A moment hierarchy for spins 3/2 on a ring of 8 diamonds

All 24 sites have spin s = 3/2. H = Σ J Sᵢ·Sⱼ over 40 bonds:
J = 1 on the path 1–2–…–24, 1–3, 1–23, 1–24, 2–4, 4–6, 5–7, 7–9, 8–10, 10–12, 11–13, 13–15, 14–16, 16–18, 17–19, 19–21, 20–22, 22–24
It has 2.8×10¹⁴ states and 4096 site symmetries. Enclose its ground-state energy E₀.

Bounds are rounded outwards (lower ones down, upper ones up). Gaps and percentages come from the printed bounds.

Luttinger–Tisza. As a matrix, J + diag(μ) ⪰ 0 for μ = 4 on {1,4,7,10,13,16,19,22} and 1 on {2,3,5,6,8,9,11,12,14,15,17,18,20,21,23,24}. Then H + ½Σ μSᵢ² is a sum of squares, and E₀ ≥ −½Σ μ s(s+1) = −½(8×4×3.75 + 16×1×3.75) ≥ −90.000. With s² instead, unentangled states have ⟨H⟩ ≥ −54.000.

Or split H into solvable pieces and their symmetry images, and add up the minima. S(A) sums the spins on the sites A:
  0.5 S₁·S(2,3,23,24) ≥ −0.5×(3/2)×(6 + 1) = −5.25 [8 images]
  0.25 S(1,2,3)² ≥ 0.25×(1/2)×(3/2) = 0.1875 [16 images]
Pairs in several pieces get their full J: 2×0.5 = 1 on 1–2, 2–3 (and pairs equivalent by symmetry). Subtract the squares' s(s+1) terms, 12×3.75 = 45. So E₀ ≥ −8×5.25 + 16×0.1875 − 45 = −84. Luttinger–Tisza's optimum would make 0.5 S₁·S(2,3,23,24) ≈ −7.5, below its minimum.

Matrix-product states of spin 12 keeping 10, 30, 100 and 300 multiplets (22 s) certify E₀ ≤ −64.459, −64.646, −64.652 and −64.652. From below, minimize ⟨H⟩ over moments that obey ⟨O†O⟩ ≥ 0 for O in a growing span of operators, and two commutator conditions that any ground state meets. Quadratics are Sᵢ·Sⱼ, Sᵢ×Sⱼ and the symmetric traceless tensors SᵢᵃSⱼᵇ (also with i = j). Gaps are relative to the best trial energy, −64.652:
  the identity and the 24 spins, which is Luttinger–Tisza with the best μ (13 moments, <0.1 s): E₀ ≥ −90.000, gap 39%
  + quadratics on the 40 bonds (105 moments, 0.1 s): E₀ ≥ −67.204, gap 3.9%
  + quadratics on 80 pairs within distance 2 (205 moments, 0.3 s): E₀ ≥ −66.250, gap 2.5%
  + quadratics on all 276 pairs (656 moments, 2 s): E₀ ≥ −66.034, gap 2.1%
  + ⟨[H, Sᵢ·Sⱼ×Sₖ]⟩ = 0 (656 moments, 1 s): E₀ ≥ −65.999, gap 2.1%
  + ⟨[O†, [H, O]]⟩ ≥ 0 (656 moments, 4 s): E₀ ≥ −65.924, gap 2.0%
  + Sᵢ(Sⱼ·Sₖ) and Sᵢ·Sⱼ×Sₖ on connected sites (1146 moments, 5 s): E₀ ≥ −65.467, gap 1.3%
So −2.7278 ≤ E₀/24 ≤ −2.6938. Entanglement gains at least −54 + 64.652 = 10.652, and the enclosure's width, 0.815, is 7.7% of that.

The quadratics gain 23.966 in reaching −66.034. That bound falls to −68.540 (10% of the gain lost) without Sᵢ·Sⱼ, falls to −80.147 (59% of the gain lost) without Sᵢ×Sⱼ and falls to −66.063 (under 1% of the gain lost) without the tensors.

Uncertified mean ⟨Sᵢ·Sⱼ⟩ in the last relaxation (trial state in brackets), for 224 of the 276 pairs:
  distance 1: −2.25 (−2.58) on 32 pairs like 1–2, 0.82 (2.25) on 8 pairs like 2–3
  distance 2: 1.97 (1.99) on 8 pairs like 1–4, 1.52 (2.12) on 32 pairs like 2–5
  distance 3: −1.58 (−1.90) on 32 pairs like 1–5
  distance 4: 1.62 (1.68) on 8 pairs like 1–7, 1.37 (1.95) on 32 pairs like 2–8
  distance 5: −1.43 (−1.76) on 32 pairs like 1–8
  distance 6: 1.50 (1.59) on 8 pairs like 1–10
  distance 7: −1.39 (−1.72) on 32 pairs like 1–11
The pieces' gap of 30% arises as the trial state's unrounded correlations give 0.5 S₁·S(2,3,23,24) ≈ −5.17 against −5.25 and 0.25 S(1,2,3)² ≈ 1.4 against 0.1875.

With ⟨H⟩ at most the trial energy, quadratics and commutators certify that in any ground state ⟨Sᵢ·Sⱼ⟩, averaged over the 8 pairs like 2–3, is in [−0.76, 2.25], which leaves its sign open. Likewise 21.9 ≤ S(S+1) ≤ 158, so the total spin is between 5 and 12.